Densest packings on the NbO net that avoid given separations

The infinite NbO net consists of the integer points (x, y, z) with one or two odd coordinates, with metric R² = x² + y² + z². Each site has an occupation n = 0 or 1. Pairs fall into symmetry classes, and no two particles may form a pair of an excluded class.

class | R² | example | pairs per site
1 | 1 | (1,0,0) to (1,1,0) | 2
3 | 3 | (1,1,0) to (0,0,1) | 4
6 | 6 | (2,1,0) to (0,0,1) | 8
7 | 8 | (−1,0,0) to (1,2,0), a site at its midpoint | 4
7′ | 8 | (0,0,1) to (2,2,1), no site at its midpoint | 2

Bound the greatest density θ of this hard-core gas, over all configurations, when the excluded classes are {1, 3, 6}, {1, 3, 6, 7} or {1, 3, 6, 7, 7′}.

An inequality that holds in every state of a small cluster can be averaged over all the cluster's symmetry images. That makes it a linear constraint on θ = ⟨n⟩ and on each class's P = ⟨nᵢnⱼ⟩ in any configuration, periodic or not. Below, a, b, c, … are the values on a cluster's sites, in order, and brackets give the classes of their pairs.

Excluding {1, 3, 6}.
On the pair a (1,0,0), b (1,1,0) [excluded], ⟨(1−a)(1−b)⟩ = 1 − 2θ ≥ 0. Hence θ ≤ 1/2.
On the triangle a (1,1,0), b (2,1,0), c (0,0,1) [all pairs excluded], only one particle fits, so 1 − 3θ ≥ 0. Hence θ ≤ 1/3.
On the tetrahedron a (1,−1,0), b (1,0,0), c (0,1,0), d (2,1,1) [ab, ad, bd excluded; bc in a further class 2, with R² = 2; ac, cd in a further class 5, with R² = 5], the integer N = a+b−c+d has ⟨N⟩ = 2θ and ⟨N²⟩ = 4θ − 2P₂ − 4P₅, so N(N−1) ≥ 0 gives θ − P₂ − 2P₅ ≥ 0. On a (1,0,0), b (1,1,0), c (1,0,1), d (2,2,1), e (0,1,2) [ab, ac, ad, ae, bd, ce, de excluded; bc in 2; be, cd in 5], N = a+b+c+d+e has ⟨N⟩ = 5θ and ⟨N²⟩ = 5θ + 2P₂ + 4P₅, so (N−1)(N−2) ≥ 0 gives 1 − 5θ + P₂ + 2P₅ ≥ 0. Adding these two cancels P₂ and P₅ and leaves 1 − 4θ ≥ 0. Hence θ ≤ 1/4.
With particles only where 2x + 2y + z ≡ 0 mod 4 (12-site cell, space group P4/mmm), θ = 1/4 is attained.

Excluding {1, 3, 6, 7}.
On a cluster of 16 sites, optimized weights (not listed), checked on all 203 allowed states, give 11 − 53θ ≥ 0. Hence θ ≤ 11/53.
With particles only at (0,0,−1), (0,3,−1), (0,−1,0), (1,0,0), (3,0,0), (0,1,0), (1,3,0), (3,3,0), (0,0,1), (0,3,1), (2,3,2), (0,−1,3), (1,0,3), (3,0,3), (0,1,3), (2,2,3), (0,3,3), (2,4,3), (2,3,4), with periods (4,0,0), (0,6,0), (0,0,6) (108-site cell, space group P4/mmm), θ = 19/108, which is 181/5724 short.

Excluding {1, 3, 6, 7, 7′}.
On a cluster of 24 sites, optimized weights (not listed), checked on all 1,158 allowed states, give 7 − 38θ ≥ 0. Hence θ ≤ 7/38.
With particles only at (0,0,−1), (0,3,−1), (0,−1,0), (1,0,0), (3,0,0), (0,1,0), (1,3,0), (3,3,0), (0,0,1), (0,3,1), (2,3,2), (1,0,3), (3,0,3), (2,2,3), (0,3,3), (2,4,3), (2,3,4), with periods (4,0,0), (0,6,0), (0,0,6) (108-site cell, space group Pmmm), θ = 17/108, which is 55/2052 short.

excluded classes | sites in the largest cluster that the bound uses | upper bound | packing's density | gap relative to that density
{1, 3, 6} | 5 | 1/4 | 1/4 | 0
{1, 3, 6, 7} | 16 | 11/53 | 19/108 | 18%
{1, 3, 6, 7, 7′} | 24 | 7/38 | 17/108 | 17%